The Hartree–Fock weight in 2-borylpyrrole, from energy moments

2-Borylpyrrole, C₄H₆BN, is the planar ring NH–C(BH₂)–CH–CH–CH, numbered 1 to 5 in that order, with B6 on C2. The ring atoms lie on a circle in the yz plane, with z pointing from its centre to N1 and numbers increasing from +z towards +y, and outside bonds are radial (120° angles within substituents). It has N1–C2 = 1.39, C2–C3 = 1.41, C3–C4 = 1.41, C4–C5 = 1.40, C5–N1 = 1.35, C2–B6 = 1.51, N–H = 1.01, B–H = 1.19 and C–H = 1.09 Å. Ĥ is the Coulomb Hamiltonian of 6 π electrons (36 more are frozen) in 6 orbitals: π₁² π₂² π₃² of Hartree–Fock (RHF) in cc-pVDZ, and the 3 virtual π combinations closest to the STO-3G space. Its rounded integrals define a finite-basis problem, not the continuum one. Energies are in mEh, with totals counted from E(RHF) = −234.097 Eh. The Fock levels are π₁ −572 (48% on N1), π₂ −355 (35% on C3), π₃ −306 (38% on C2), π₄ 173 (53% on B6), π₅ 328 (34% each on C4 and C5) and π₆ 403 (36% on C2). Percentages are uncertified weights of orbitals on atoms and, below, of vectors in excitations i → a of the RHF determinant (only the largest are listed).

ψ is the lowest of 175 ¹A′ states (in Cs), with energy E₀. Bound w = |⟨Φ|ψ⟩|², for the RHF determinant Φ, from its Lanczos coefficients a_k (diagonal) and b_k, which encode its energy moments, and a sharp floor under the second level. Bounds are rounded outwards. Widths are taken from the printed bounds; other table entries, intermediate steps and diagnostics use unrounded values.

As exceptions, (V/D)², the share of the variance and the share of the slack come from the printed numbers.

The second ¹A′ level (50% π₃ → π₄), rounded down, is β = 211. A verified Cholesky factorization of Ĥ − β plus a rank-one term proves that only ψ lies below it (this step needs the whole matrix, and is not timed below). So w is Φ's whole weight below 211. These are the heaviest excitations in ψ, each with the norm V and mean energy D of its part of ĤΦ, and the first-order weight (V/D)² (all uncertified):
excitation | coupling V | energy D | (V/D)² | weight in ψ
π₃² → π₄² | 56 | 632 | 0.0079 | 0.0071
π₃² → π₅² | 61 | 836 | 0.0053 | 0.0043
π₂² → π₄ π₆ | 48 | 1030 | 0.0022 | 0.0037
π₂ π₃ → π₄ π₅ | 47 | 760 | 0.0038 | 0.0036
π₂² → π₅² | 59 | 929 | 0.0040 | 0.0033

Their V² make up 38% of the variance, b₁² = 198.88². With a₁ = 0, Cantelli's inequality gives w ≥ 211²/(211² + 198.88²) ≈ 0.529. Next, a₂ = 905.04, so the Ritz values are 452.52 ∓ √(452.52² + 198.88²) = −41.78 and 946.82. As E₀ is below the first, averaging (Ĥ − 946.82)² in Φ gives w ≤ (198.88² + 946.82²)/988.60² ≈ 0.958 (Gauss). For the other side, the pivots of the Lanczos matrix minus β start from d₁ = −211, with d₂ = 905.04 − 211 + 198.88²/211 = 881.5. Closing the chain with a* = β + b₂²/d₂ = 211 + 338.11²/881.5 = 340.7 makes β an eigenvalue, with the levels −58.4, 211 and 1093.1 (Gauss–Radau) and the lowest eigenvector (1, −0.2938, 0.2489). No spectrum with these moments has less weight below β (Chebyshev–Markov–Stieltjes), so w ≥ 1/(1 + 0.2938² + 0.2489²) ≈ 0.870.

Repeating this for 8 steps (0.4 ms to find a_k and b_k), the lowest levels also enclose E₀ (Lehmann, Ritz). The last column uses the uncertified w = 0.94232:
k | a_k | b_k | d_k | a* | E₀ ≥ | E₀ ≤ | w ≥ | w ≤ | width/(1 − w)
1 | 0 | 199 | −211 | 24 | −187.5 | 0 | 0.529 | 1 | 8.2
2 | 905 | 338 | 881 | 341 | −58.5 | −41.7 | 0.870 | 0.958 | 1.5
3 | 1380 | 636 | 1039 | 601 | −48.8 | −45.4 | 0.925 | 0.948 | 0.40
4 | 1563 | 628 | 962 | 621 | −47.03 | −46.31 | 0.9377 | 0.9440 | 0.11
5 | 1694 | 735 | 1074 | 714 | −46.68 | −46.49 | 0.9409 | 0.9428 | 0.033
6 | 2180 | 1004 | 1466 | 899 | −46.583 | −46.531 | 0.94192 | 0.94251 | 0.010
7 | 2013 | 759 | 1114 | 728 | −46.558 | −46.545 | 0.94221 | 0.94239 | 0.0031
8 | 1780 | 822 | 1052 | 854 | −46.5525 | −46.5486 | 0.942286 | 0.942343 | 0.00099

At k = 3, 75% of the slack is in the lower bound, whose spectrum puts 0.033 at 211. The true second level has 9.3×10⁻⁶, and the heaviest excited levels have 0.013 at 498 (29% π₂ π₃ → π₄²), 0.0072 at 696 (18% π₃² → π₅ π₆) and 0.0042 at 748 (25% π₁ π₃ → π₄²), uncertified. Lowering β to 82 or 5 would leave w ≥ 0.878 or 0.660. Knowing E₀ = −46.55 would give Eckart's w ≥ 211/257.55 ≈ 0.819, and Gordon's w ≤ 1/(1 + (46.55/198.88)²) ≈ 0.949, and then [0.931, 0.944] at k = 2, [0.9399, 0.9426] at k = 3 and [0.94180, 0.94239] at k = 4.